The best order of 8 unequal inverse-square repellers on a ring

8 classical particles move on a circle of radius 1: 3 of kind A (charge q = 2), 2 of kind B (charge q = 3), 1 of kind C (charge q = 6) and 2 of kind D (charge q = 9). A pair at chord distance r adds qq′/r². Find the order in the ground state, and enclose its energy E₀.

Bounds, including the cost of other orders, are rounded outwards (lower ones down, upper ones up), and the closest rival's energy down and its slack up. Percentages come from the printed bounds.

Clusters first. Each pair is best off diametrically opposite, which gives AA 3 × 1, AB 6 × 1.5, AC 3 × 3, AD 6 × 4.5, BB 1 × 2.25, BC 2 × 4.5, BD 4 × 6.75, CD 2 × 13.5, DD 1 × 20.25. So E₀ ≥ 133.5. The sum of a triple's three such pair energies has the minimum (certified as below) AAA 4.000 (×1), AAB 5.303 (×6), AAC 9.000 (×3), AAD 12.541 (×6), ABB 6.956 (×3), ABC 11.638 (×6), ABD 16.113 (×12), ACD 26.268 (×6), ADD 36.000 (×3), BBC 14.763 (×1), BBD 20.250 (×2), BCD 31.919 (×4), BDD 43.013 (×2), CDD 62.606 (×1). Each pair lies in 6 triples, and dividing the total by 6 gives E₀ ≥ 169.88. The 70 clusters of 4, divided by 15, give 205.21. The 56 clusters of 5, divided by 20, give 241.19.

In a fixed cyclic order a pair's angle θ stays between 0 and 2π, and with r = 2 sin(θ/2) its energy has a second derivative of at least (1/8)qq′. Under shifts δ with Σqδ = 0, the pairs' Taylor terms ½ × (1/8)qq′(δ − δ′)² add up to (9/4)Σqδ², as Σq = 36. So trial angles with net torques G (per radian) bound their whole order by E ≥ E_trial − Σ (1/9)G²/q. Take ABCADABD at 0, 34.89, 81.75, 125.11, 174.27, 222.89, 258.14, 311.61 degrees. For each later particle, a row gives the distance, the pair energy and the torque on that particle, each calculated from the angles.
A₁ | 0.6, 16.69001, 53.1117 | 1.309, 7.00519, 8.0942 | 1.775, 1.26972, 0.6594 | 1.998, 4.51127, 0.2258 | 1.862, 1.15429, −0.4534 | 1.553, 2.48855, −2.0202 | 0.82, 26.79024, −59.6249
B₂ | 0.795, 28.4615, 65.6763 | 1.417, 2.98852, 2.9771 | 1.876, 7.67462, 2.8405 | 1.995, 1.50733, −0.1054 | 1.859, 2.60361, −1.0322 | 1.329, 15.28909, −17.1963
C₃ | 0.739, 21.98238, 55.2955 | 1.445, 25.86286, 24.7497 | 1.886, 3.37329, 1.1899 | 1.999, 4.50447, 0.142 | 1.814, 16.41679, −7.6309
A₄ | 0.832, 26.00772, 56.8582 | 1.507, 1.76154, 1.5372 | 1.834, 1.78319, 0.7748 | 1.997, 4.51451, −0.2564
D₅ | 0.823, 26.55259, 58.7801 | 1.337, 15.11394, 16.8241 | 1.863, 23.33772, 9.1131
A₆ | 0.606, 16.3614, 51.4997 | 1.398, 9.20564, 9.4136
B₇ | 0.9, 33.3534, 66.215
particle | G | slack
A₁ | 0.0074 | 3.0×10⁻⁶
B₂ | −0.0483 | 8.6×10⁻⁵
C₃ | 0.0243 | 1.1×10⁻⁵
A₄ | 0.0182 | 1.8×10⁻⁵
D₅ | −0.0431 | 2.3×10⁻⁵
A₆ | 0.0351 | 6.8×10⁻⁵
B₇ | −0.0268 | 2.7×10⁻⁵
D₈ | 0.0332 | 1.4×10⁻⁵
The rows' pair energies sum to 59.90927 + 58.52467 + 72.13979 + 34.06696 + 65.00425 + 25.56704 + 33.3534. The minimum for ABCADABD is therefore in [348.56512, 348.56538].

trial for ABCADABD | lower | upper | gap/E₀
equal spacing | −194 | 360 | 159%
equilibrium rounded to 5° | 320 | 350 | 8.6%
equilibrium rounded to 1° | 347.2 | 348.6 | 0.40%
equilibrium rounded to 0.1° | 348.547 | 348.566 | 0.0055%
Measured from the final upper bound, the cluster bounds leave 62%, 51%, 41% and 31%.

The closest rival, ABCADBAD, taken at 0, 34.87, 81.74, 125.11, 174.31, 227.84, 263.08, 311.65, has the torques −0.0329, 0.0586, −0.0543, 0.0246, −0.0161, −0.0049, −0.0029, 0.0281, so it can't go below its energy less its slack, 348.57340 − 0.00029 = 348.57311. Certifying all 108 orders (up to rotation and reflection) at their equilibria, in interval arithmetic, took 0.2 s. The table has the lowest 14 and the highest two.
rank | order | spacings, each to the nearest degree | E, at least
1 | ABCADABD | 35, 47, 43, 49, 49, 35, 53, 48 | 348.565372
2 | ABCADBAD | 35, 47, 43, 49, 54, 35, 49, 48 | 348.57340
3 | ABBDACAD | 35, 38, 53, 49, 43, 43, 49, 48 | 348.5909
4 | AADACBBD | 31, 48, 49, 43, 47, 39, 53, 48 | 348.6519
5 | ABDBACAD | 35, 54, 53, 35, 42, 43, 49, 49 | 348.852
6 | ABDABDAC | 35, 53, 49, 35, 54, 49, 43, 42 | 348.855
7 | ABCBADAD | 35, 47, 47, 35, 48, 50, 50, 48 | 348.855
8 | ABADACBD | 35, 35, 48, 49, 43, 48, 54, 48 | 348.873
9 | AADABCBD | 31, 48, 48, 35, 47, 48, 54, 48 | 348.910
10 | ABBCADAD | 35, 38, 47, 43, 49, 50, 50, 48 | 348.991
11 | AACADBBD | 31, 42, 43, 49, 54, 39, 54, 48 | 349.010
12 | ABCABDAD | 35, 47, 42, 35, 53, 50, 50, 48 | 349.168
13 | AADBACBD | 31, 48, 53, 35, 42, 48, 54, 48 | 349.188
14 | ABDACADB | 34, 53, 49, 43, 43, 49, 53, 34 | 349.211
107 | AAABBDDC | 30, 29, 33, 38, 53, 72, 64, 41 | 357.61
108 | AAABCDDB | 29, 29, 33, 46, 64, 72, 53, 33 | 358.14
The first equilibrium's energy is at most 348.565373. So 348.565372 ≤ E₀ ≤ 348.565373, and the ground state is ABCADABD. Any inequivalent order costs at least 0.0080 more, about 0.0023% of E₀.